Three-index conditions on a few orbitals: methyl vinyl ketone (C₄H₆O) with C3–O at 1.5 Å, (10e, 9o)

The model geometry is Cs, with these bond lengths in Å: C1–C2 1.33; C2–C3 1.48; C3–C4 1.51; C3–O 1.21; C1–H1 1.08; C1–H2 1.08; C2–H3 1.08; C4–H4 1.09; C4–H5, C4–H6 1.09. Angles: C3–C2–C1 121°, C4–C3–C2 114°, O–C3–C2 123°, H3–C2–C1 122°, H1–C1–C2 120°, H2–C1–C2 123°, H4–C4–C3 110°, H5–C4–C3 110°. Dihedrals: H5–C4–C3–C2 59°, C4–C3–C2–C1 180°, O–C3–C2–C1 0°, C3–C2–C1–H1 0°, H2–C1–C2–C3 180°, H4–C4–C3–C2 180°, H3–C2–C1–H1 180°. From there C3–O is set to 1.5 Å, the pieces moving rigidly. H is the Coulomb Hamiltonian of 10 electrons in the 9 natural orbitals of a ¹A′ CASSCF/6-31G solution, with 14 inner orbitals (13 a′, 1 a″) kept full. This finite model is defined by its integrals in double precision, and its lower bounds say nothing about the continuum.

Orbitals (Cs labels; main atomic weights):
1 (a′): on O; O 2s 83%
2 (a′): σ(C3–C4); C4 2p 42%, C3 2p 31%
3 (a′): σ(C3–O); O 2p 61%, C3 2p 28%
4 (a″): π(C1–C2, C2–C3); C2 2p 46%, C1 2p 33%
5 (a″): π(C3–O); O 2p 60%, C3 2p 21%
6 (a″): π*(C3–O); C3 2p 42%, O 2p 30%
7 (a″): π*(C1–C2, C2–C3); C2 2p 44%, C1 2p 33%
8 (a′): σ*(C3–O); O 2p 35%, C3 2p 32%, C3 2s 21%
9 (a′): σ*(C3–C4); C4 2p 36%, C3 2p 35%

The determinant Φ with occupations |222220000⟩ lies at −229.6240 hartree. E is H's lowest singlet eigenvalue, in millihartree (mEh) from there, and −E will be called the correlation energy. On which orbitals must T1 and T2′ be imposed to mend the DQG lower bound?

Energy bounds are rounded outwards (lower ones down, upper ones up). The gaps and percentages that follow come from the printed numbers.

⟨H⟩ is linear in the one- and two-electron density matrices (the moments), so its minimum under conditions that every state obeys is a lower bound, here certified in interval arithmetic. The minimizing moments are called the optimum. With annihilators a, occupations n = a†a and their total N, ⟨B†B⟩ ≥ 0 for any linear combination B of monomials aa (D), a†a† (Q) or a†a (G). For aaa (T1) or a†aa (T2), the three-electron terms cancel in ⟨B†B + BB†⟩ ≥ 0. T2′ is ⟨B†B + CC†⟩ ≥ 0, where C is of type a†aa and B adds single annihilators to it. The moments are spin-invariant, and obey the sum rules ⟨X(N − 10)⟩ = ⟨XS_z⟩ = 0 for X = 1 or a†a.

Full CI (2,676 ¹A′ functions) gives a state Ψ with the leading weights |222220000⟩ 0.851, |222202000⟩ 0.043, |222111100⟩ 0.021, |221211010⟩ 0.016, |222020200⟩ 0.012, |220220020⟩ 0.011 and occupations 1.998, 1.980, 1.944, 1.916, 1.847, 0.162, 0.078, 0.057, 0.018. Ψ proves E ≤ −170.214 and is numerically exact, so a lower bound's gap to that is its own slack. DQG gives E ≥ −186.33 in 0.5 s, a gap of 16.116 mEh, or 9.5% of the correlation energy.

Restricted to k orbitals, T1 and T2′ are matrices with one row for each operator, or k(2k² − k + 1) spin-adapted rows. The DQG optimum, with (uncertified) occupations 1.996, 1.975, 1.935, 1.912, 1.823, 0.189, 0.083, 0.064, 0.023, violates them by over 10⁻⁵ on 13 of the 36 pairs, 74 of the 84 triples and 126 of the 126 quadruples of orbitals. An eigenvalue is the least value of a condition's mean square over B with coefficients of norm 1. Each line below adds the conditions on one of the most violated sets to DQG, or on all sets of a size at once, as separate matrices.
orbitals | rows | lowest eigenvalue | E ≥ | DQG gap closed
{2,7} | 14 | −0.0015 | −186.31 | 0.1%
{2,8} | 14 | −0.00045 | −186.33 | 0%
{4,5,6} | 48 | −0.0078 | −185.96 | 2.3%
{5,6,7} | 48 | −0.0052 | −186.12 | 1.3%
{4,5,7} | 48 | −0.0048 | −185.96 | 2.3%
{4,5,6,7} | 116 | −0.012 | −184.50 | 11%
{4,5,6,8} | 116 | −0.0080 | −185.80 | 3.3%
{3,4,5,6} | 116 | −0.0080 | −185.91 | 2.6%
{2,4,5,6} | 116 | −0.0079 | −185.92 | 2.5%
all pairs | 504 | – | −186.28 | 0.3%
all triples | 4032 | – | −184.77 | 9.7%

Now grow the best of those quadruples, 4 [π(C1–C2, C2–C3)], 5 [π(C3–O)], 6 [π*(C3–O)] and 7 [π*(C1–C2, C2–C3)], by adding each time the orbital that exposes the lowest eigenvalue. The DQG optimum violates T1 on the set. Take B₁ = a₇↑a₅↓a₅↑, B₂ = a₇↑a₄↓a₄↑ and B₃ = a₇↑a₅↑a₄↓ (braces are anticommutators).
rounded mean of | Ψ | DQG
{B₁†, B₁} = n₅↑n₅↓n₇↑ + (1−n₅↑)(1−n₅↓)(1−n₇↑) = 1 − n₅↑ − n₅↓ − n₇↑ + n₅↑n₅↓ + n₅↑n₇↑ + n₅↓n₇↑ | 0.0633 | 0.0752
{B₂†, B₂} = n₄↑n₄↓n₇↑ + (1−n₄↑)(1−n₄↓)(1−n₇↑) | 0.0135 | 0.0083
{B₃†, B₃} = n₄↓n₅↑n₇↑ + (1−n₄↓)(1−n₅↑)(1−n₇↑) | 0.0098 | 0.0030
{B₁†, B₂} = [n₇↑ + (1−n₇↑)]a†₅↑a†₅↓a₄↓a₄↑ = a†₅↑a†₅↓a₄↓a₄↑ | 0.0162 | 0.0213
{B₁†, B₃} = −[n₅↑n₇↑ − (1−n₅↑)(1−n₇↑)]a†₅↓a₄↓ = (1 − n₅↑ − n₇↑)a†₅↓a₄↓ | −0.0136 | −0.0088
{B₂†, B₃} = −[n₄↓n₇↑ − (1−n₄↓)(1−n₇↑)]a†₄↑a₅↑ = (1 − n₄↓ − n₇↑)a†₄↑a₅↑ | 0.0026 | 0.0030
For B = B₁ − 2B₂ + 2B₃, the last column gives ⟨B†B + BB†⟩ = 0.0752 + 4×0.0083 + 4×0.0030 − 4×0.0213 − 4×0.0088 − 8×0.0030 = −0.0240, against 0.0165 in Ψ.
The DQG optimum violates T2′ on the set. Take B₁ = a†₅↓a₆↑a₄↑, B₂ = a†₄↓a₆↑a₅↑ and B₃ = a†₄↓a₆↑a₄↑.
rounded mean of | Ψ | DQG
{B₁†, B₁} = n₄↑(1−n₅↓)n₆↑ + (1−n₄↑)n₅↓(1−n₆↑) = n₅↓ − n₄↑n₅↓ + n₄↑n₆↑ − n₅↓n₆↑ | 0.0643 | 0.0766
{B₂†, B₂} = (1−n₄↓)n₅↑n₆↑ + n₄↓(1−n₅↑)(1−n₆↑) | 0.0150 | 0.0107
{B₃†, B₃} = n₄↑(1−n₄↓)n₆↑ + (1−n₄↑)n₄↓(1−n₆↑) | 0.0098 | 0.0032
{B₁†, B₂} = −[n₆↑ + (1−n₆↑)]a†₄↑a†₄↓a₅↓a₅↑ = −a†₄↑a†₄↓a₅↓a₅↑ | −0.0162 | −0.0213
{B₁†, B₃} = −[n₄↑n₆↑ − (1−n₄↑)(1−n₆↑)]a†₄↓a₅↓ = (1 − n₄↑ − n₆↑)a†₄↓a₅↓ | 0.0142 | 0.0099
{B₂†, B₃} = [(1−n₄↓)n₆↑ − n₄↓(1−n₆↑)]a†₅↑a₄↑ = −(n₄↓ − n₆↑)a†₅↑a₄↑ | 0.0035 | 0.0040
For B = B₁ + 2B₂ − 2B₃, the last column gives ⟨B†B + BB†⟩ = 0.0766 + 4×0.0107 + 4×0.0032 − 4×0.0213 − 4×0.0099 − 8×0.0040 = −0.0246, against 0.0139 in Ψ. With 116 rows on {4,5,6,7} (0.5 s), E ≥ −184.50: 11% of the DQG gap is closed.

Adding orbital 1, 2, 3, 8 or 9 would expose an eigenvalue of −0.00097, −0.0064, −0.0063, −0.0087 or −0.0062, so 8 [σ*(C3–O)] is next. The previous optimum violates T1 on the enlarged set. Take B₁ = a₈↓a₇↑a₄↑, B₂ = a₈↓a₆↑a₅↑, B₃ = a₈↑a₇↑a₄↓ and B₄ = a₈↑a₆↑a₅↓, with {B₁†, B₄} = {B₂†, B₃} = 0.
rounded mean of | Ψ | optimum
{B₁†, B₁} = n₄↑n₇↑n₈↓ + (1−n₄↑)(1−n₇↑)(1−n₈↓) = 1 − n₄↑ − n₇↑ − n₈↓ + n₄↑n₇↑ + n₄↑n₈↓ + n₇↑n₈↓ | 0.0177 | 0.0173
{B₂†, B₂} = n₅↑n₆↑n₈↓ + (1−n₅↑)(1−n₆↑)(1−n₈↓) | 0.0163 | 0.0145
{B₃†, B₃} = n₄↓n₇↑n₈↑ + (1−n₄↓)(1−n₇↑)(1−n₈↑) | 0.0139 | 0.0126
{B₄†, B₄} = n₅↓n₆↑n₈↑ + (1−n₅↓)(1−n₆↑)(1−n₈↑) | 0.0144 | 0.0089
{B₁†, B₂} = [n₈↓ + (1−n₈↓)]a†₄↑a†₇↑a₆↑a₅↑ = a†₄↑a†₇↑a₆↑a₅↑ | −0.0140 | −0.0127
{B₁†, B₃} = [n₇↑ + (1−n₇↑)]a†₄↑a†₈↓a₈↑a₄↓ = a†₄↑a†₈↓a₈↑a₄↓ | 0.0005 | 0.0044
{B₂†, B₄} = [n₆↑ + (1−n₆↑)]a†₅↑a†₈↓a₈↑a₅↓ = a†₅↑a†₈↓a₈↑a₅↓ | 0.0030 | 0.0048
{B₃†, B₄} = [n₈↑ + (1−n₈↑)]a†₄↓a†₇↑a₆↑a₅↓ = a†₄↓a†₇↑a₆↑a₅↓ | −0.0098 | −0.0082
For B = B₁ + B₂ − B₃ − B₄, the last column gives ⟨B†B + BB†⟩ = 0.0173 + 0.0145 + 0.0126 + 0.0089 − 2×0.0127 − 2×0.0044 − 2×0.0048 − 2×0.0082 = −0.0069, against 0.0077 in Ψ.
The previous optimum violates T2′ on the enlarged set. Take B₁ = a†₅↓a₆↑a₅↑, B₂ = a†₄↓a₆↑a₄↑ and B₃ = a†₈↓a₈↑a₆↑.
rounded mean of | Ψ | optimum
{B₁†, B₁} = n₅↑(1−n₅↓)n₆↑ + (1−n₅↑)n₅↓(1−n₆↑) = n₅↓ − n₅↑n₅↓ + n₅↑n₆↑ − n₅↓n₆↑ | 0.0206 | 0.0218
{B₂†, B₂} = n₄↑(1−n₄↓)n₆↑ + (1−n₄↑)n₄↓(1−n₆↑) | 0.0098 | 0.0085
{B₃†, B₃} = n₆↑n₈↑(1−n₈↓) + (1−n₆↑)(1−n₈↑)n₈↓ | 0.0083 | 0.0045
{B₁†, B₂} = [n₆↑ + (1−n₆↑)]a†₄↓a†₅↑a₅↓a₄↑ = a†₄↓a†₅↑a₅↓a₄↑ | −0.0119 | −0.0116
{B₁†, B₃} = −[n₆↑ + (1−n₆↑)]a†₅↑a†₈↓a₈↑a₅↓ = −a†₅↑a†₈↓a₈↑a₅↓ | −0.0030 | −0.0048
{B₂†, B₃} = −[n₆↑ + (1−n₆↑)]a†₄↑a†₈↓a₈↑a₄↓ = −a†₄↑a†₈↓a₈↑a₄↓ | −0.0005 | −0.0044
For B = B₁ + B₂ + B₃, the last column gives ⟨B†B + BB†⟩ = 0.0218 + 0.0085 + 0.0045 − 2×0.0116 − 2×0.0048 − 2×0.0044 = −0.0068, against 0.0079 in Ψ. With 230 rows on {4,5,6,7,8} (0.7 s), E ≥ −183.87: 15% of the DQG gap is closed.

Adding orbital 1, 2, 3 or 9 would expose an eigenvalue of −0.0012, −0.0081, −0.010 or −0.0090, so 3 [σ(C3–O)] is next. The previous optimum violates T1 on the enlarged set. For B = a₈↑a₅↑a₃↑, {B†, B} = n₃↑n₅↑n₈↑ + (1−n₃↑)(1−n₅↑)(1−n₈↑) = 1 − n₃↑ − n₅↑ − n₈↑ + n₃↑n₅↑ + n₃↑n₈↑ + n₅↑n₈↑ has the mean 0.0015 in Ψ, but −0.0015 in that optimum.
The previous optimum violates T2′ on the enlarged set. Take B₁ = a†₆↓a₈↑a₃↓ and B₂ = a†₆↑a₈↑a₃↑.
rounded mean of | Ψ | optimum
{B₁†, B₁} = n₃↓(1−n₆↓)n₈↑ + (1−n₃↓)n₆↓(1−n₈↑) = n₆↓ − n₃↓n₆↓ + n₃↓n₈↑ − n₆↓n₈↑ | 0.0093 | 0.0073
{B₂†, B₂} = n₃↑(1−n₆↑)n₈↑ + (1−n₃↑)n₆↑(1−n₈↑) | 0.0046 | 0.0009
{B₁†, B₂} = −[n₈↑ + (1−n₈↑)]a†₃↓a†₆↑a₆↓a₃↑ = −a†₃↓a†₆↑a₆↓a₃↑ | −0.0032 | −0.0043
In the last column the cross term's size exceeds the Cauchy–Schwarz limit √(0.0073×0.0009) = 0.0026. For B = B₁ + 2B₂, ⟨B†B + BB†⟩ = 0.0073 + 4×0.0009 − 4×0.0043 = −0.0063, against 0.0149 in Ψ. With 402 rows on {3,4,5,6,7,8} (1.2 s), E ≥ −181.73: 29% of the DQG gap is closed.

Adding orbital 1, 2 or 9 would expose an eigenvalue of −0.0032, −0.0081 or −0.0069, so 2 [σ(C3–C4)] is next. With 644 rows on {2,3,4,5,6,7,8} (1.8 s), E ≥ −179.42: 43% of the DQG gap is closed.

Adding orbital 1 or 9 would expose an eigenvalue of −0.0043 or −0.0079, so 9 [σ*(C3–C4)] is next. With 968 rows on {2,3,4,5,6,7,8,9} (4.3 s), E ≥ −175.44: 68% of the DQG gap is closed.

Orbital 1 [on O] comes last. With 1,386 rows on {1,2,3,4,5,6,7,8,9} (11 s), E ≥ −171.322: 93% of the DQG gap is closed, and 1.108 mEh (0.65% of the correlation energy) is left.

Leaving one orbital out loses part of the full gain, from DQG to T1 and T2′ on all orbitals:
orbital | occupation in Ψ | E ≥ | share of the full gain lost
1 [on O] | 1.998 | −175.44 | 27%
2 [σ(C3–C4)] | 1.980 | −178.20 | 46%
3 [σ(C3–O)] | 1.944 | −178.81 | 50%
4 [π(C1–C2, C2–C3)] | 1.916 | −178.34 | 47%
5 [π(C3–O)] | 1.847 | −179.61 | 55%
6 [π*(C3–O)] | 0.162 | −179.79 | 56%
7 [π*(C1–C2, C2–C3)] | 0.078 | −178.34 | 47%
8 [σ*(C3–O)] | 0.057 | −179.35 | 53%
9 [σ*(C3–C4)] | 0.018 | −176.61 | 35%

So 8 of the 9 orbitals, with 70% of the rows, bring 73% of what all 9 gain.